Ground state of 8 particles with the Coulomb repulsion 1/r on a ring torus

8 identical classical particles lie on the torus (ρ − 1.5)² + z² = 1 (ρ is the distance from the z axis). Each of the 28 pairs adds v = 1/r, with r the straight-line distance. Enclose the lowest energy E₀ over all configurations.

Bounds are rounded outwards (lower ones down, upper ones up). Gaps come from the printed bounds.

The tangent in r² at r = 3.78 gives v ≥ 0.39682 − 0.0092576r² (rounded outwards). All points lie in a ball of squared radius 6.25, so Σ_pairs r² ≤ 400, and E₀ ≥ 7.40. A regular 8-gon at ρ = 2.5 has the distances 1.913, 3.536, 4.619, 5. Unrounded, they give v = 0.52263, 0.28284, 0.21648, 0.20000, so E₀ ≤ 8.9756.

The best of 600 numerical descents (point group D4d), with its particles grouped by place on the meridian, and with distances and energies from the unrounded positions:
particles | ρ | z | azimuths φ (°) | nearest r | Σv within
4 | 2.352 | 0.524 | 0 90 180 270 | 2.083 | 1.62776
4 | 2.352 | −0.524 | 45 135 225 315 | 2.083 | 1.62776
Pairs between rows add 5.63104. The total, verified and rounded up, gives E₀ ≤ 8.88656.

Let K(x, x′) = Σ_m K_m(s, s′) cos m(φ − φ′), s being the place on the meridian. If each K_m is a positive semidefinite form in a few functions of s, then Σ_ij K, with i = j included, is a sum of squares. Subtracting it and sharing the one-body terms among the pairs gives E₀ ≥ 28 min [v − 2K(x, x′) + W(x) + W(x′)] with W = −K(x, x)/7. With functions adapted to the trial configuration above, a semidefinite program picks K at sampled positions, and the minimum is then bounded rigorously on small cells that cover all positions. Its dual, the relaxed optimum, is a pair distribution that no configuration need have. The table gives its (uncertified) particle count and mean z in zones cut midway between the rows above, omitting zones with under 0.01 and merging neighbours whose means nearly coincide. Gaps are relative to 8a|v′(a)| = 3.85, with a = 2.08 the median nearest distance.
functions for m = 0, 1, … | relaxed optimum | lower bound | gap | seconds
3 1 1 | 8 at ≈0 | 8.234 | 17% | 5.2
4 2 1 1 | 8 at ≈0 | 8.650 | 6.1% | 4.2
6 3 3 2 1 | 3.89 at 0.38, 4.11 at −0.36 | 8.8465 | 1.0% | 5.2
8 5 4 3 3 2 1 1 | 4 at 0.52, 4 at −0.52 | 8.88613 | 0.011% | 5.7

A harmonic costs nothing on a thin ring where its own sum vanishes. On the trial's first row of 4, the unrounded angles give Σ_ij cos m(φ − φ′) = 0, 0, 0, 16, 0, 0, 0 for m = 1 to 7. Most of the best kernel's gap of 0.00043 is lost in passing from sampled positions to whole cells.

In all, 8.88613 ≤ E₀ ≤ 8.88656, a gap of 0.011% against the tangent's 39%.